Six particles with anharmonic springs: the lowest level of each permutation symmetry

Six particles of equal mass move in the three-dimensional continuum at zero total momentum, with H = Σpᵢ²/2m + Σv(rᵢⱼ) over 15 pairs and v(r) = r² + r⁴. Units are ħ = m = 1. Functions of their positions are sorted by Young diagrams, from the symmetric [6] to the antisymmetric [1,1,1,1,1,1]. Bound the bottom E of the spectrum for each diagram. Which orderings follow?

Bounds and ranges are rounded outwards (lower ends down, upper ends up). Gaps come from the printed numbers.

Pairs. At zero total momentum H is the sum over pairs of ap² + v with a = 2/6 (Hall–Post), so an even pair is above that operator's lowest even level, and an odd pair above its lowest odd one. These are at least 2.401 and 4.282. On average, even pairs outnumber odd ones by the diagram's content, Σ(column − row).
Stars. H is also half the sum, over each choice of a central particle, of the others moving independently around it in ap² + v with a = 1/5 (Lévy-Leblond). They must fill its levels as if each column of the diagram were one kind of fermion. Let Fₙ be the sum of the lowest n states; labels such as 1p count the levels within a partial wave. A column of length n then contributes [(6 − n)Fₙ + nFₙ₋₁]/2. The lowest states are at or above 1.777 (1s), 3.152 (1p ×3) and 4.643 (1d ×5).
diagram | content | even, odd pairs | pairs: E ≥
[6] | 15 | 15, 0 | 36.01
[5,1] | 9 | 12, 3 | 41.65
[4,2] | 5 | 10, 5 | 45.42
[4,1,1] | 3 | 9, 6 | 47.30
[3,3] | 3 | 9, 6 | 47.30
[3,2,1] | 0 | 7.5, 7.5 | 50.12
[3,1,1,1] | −3 | 6, 9 | 52.94
[2,2,2] | −3 | 6, 9 | 52.94
[2,2,1,1] | −5 | 5, 10 | 54.82
[2,1,1,1,1] | −9 | 3, 12 | 58.58
[1,1,1,1,1,1] | −15 | 0, 15 | 64.23
Stars beat pairs for none of these; for [1,1,1,1,1,1] they give 3 F₅ ≥ 47.62.

Upper bounds come from one determinant for each column, a product that has exactly that symmetry because the columns fill nested sets of oscillator orbitals, the lowest being exp(−r²/2s), filled in the order x, y, z, xx, xy, xz, yy, …. With Q quanta, their internal kinetic energy is (Q + 7.5)/2s, and their potential energy is a sum of Talmi integrals Iₖ, the means of v in the densities r²ᵏ exp(−r²/2s). As v is convex in r², any tangent α + λr² lies below it, and that solvable problem bounds E from the same side (envelope theory). The gap to the best lower bound is relative to the trial state's kinetic energy.
diagram | Q | ⟨V⟩ | s | E ≤ | envelope: E ≥ | gap
[6] | 0 | 15I₀ | 0.174 | 36.20 | 33.13 | 0.88%
[5,1] | 1 | 12I₀ + 3I₁ | 0.17 | 41.91 | 38.31 | 1.0%
[4,2] | 2 | (39/4)I₀ + (9/2)I₁ + (3/4)I₂ | 0.166 | 47.75 | 43.63 | 8.1%
[4,1,1] | 2 | 9I₀ + 6I₁ | 0.166 | 47.59 | 43.63 | 1.0%
[3,3] | 3 | (33/4)I₀ + (9/2)I₁ + (9/4)I₂ | 0.162 | 53.72 | 49.07 | 14%
[3,2,1] | 3 | 7I₀ + 7I₁ + I₂ | 0.163 | 53.46 | 49.07 | 10%
[3,1,1,1] | 3 | 6I₀ + 9I₁ | 0.164 | 53.24 | 49.07 | 0.94%
[2,2,2] | 4 | 5I₀ + 8I₁ + 2I₂ | 0.16 | 59.30 | 54.64 | 13%
[2,2,1,1] | 4 | (17/4)I₀ + (19/2)I₁ + (5/4)I₂ | 0.161 | 59.14 | 54.64 | 12%
[2,1,1,1,1] | 5 | (23/8)I₀ + (95/8)I₁ − (19/8)I₂ + (21/8)I₃ | 0.157 | 65.61 | 60.32 | 13%
[1,1,1,1,1,1] | 7 | (29/2)I₁ − 5I₂ + (11/2)I₃ | 0.152 | 77.95 | 72.01 | 12%

What follows. The bounds order 50 of the 55 pairs of diagrams, through chains of these steps: [6] is below [5,1]; [5,1] is below [4,2] and [4,1,1]; [4,2] and [4,1,1] are below [3,3], [3,2,1] and [3,1,1,1]; [3,3], [3,2,1] and [3,1,1,1] are below [2,2,2] and [2,2,1,1]; [2,2,2] and [2,2,1,1] are below [2,1,1,1,1]; [2,1,1,1,1] is below [1,1,1,1,1,1]. Among them are [4,1,1] < [3,3] and [3,1,1,1] < [2,2,2], where neither diagram comes from the other by moving boxes downwards. The step from [6] to [5,1] costs between 5.45 and 5.90.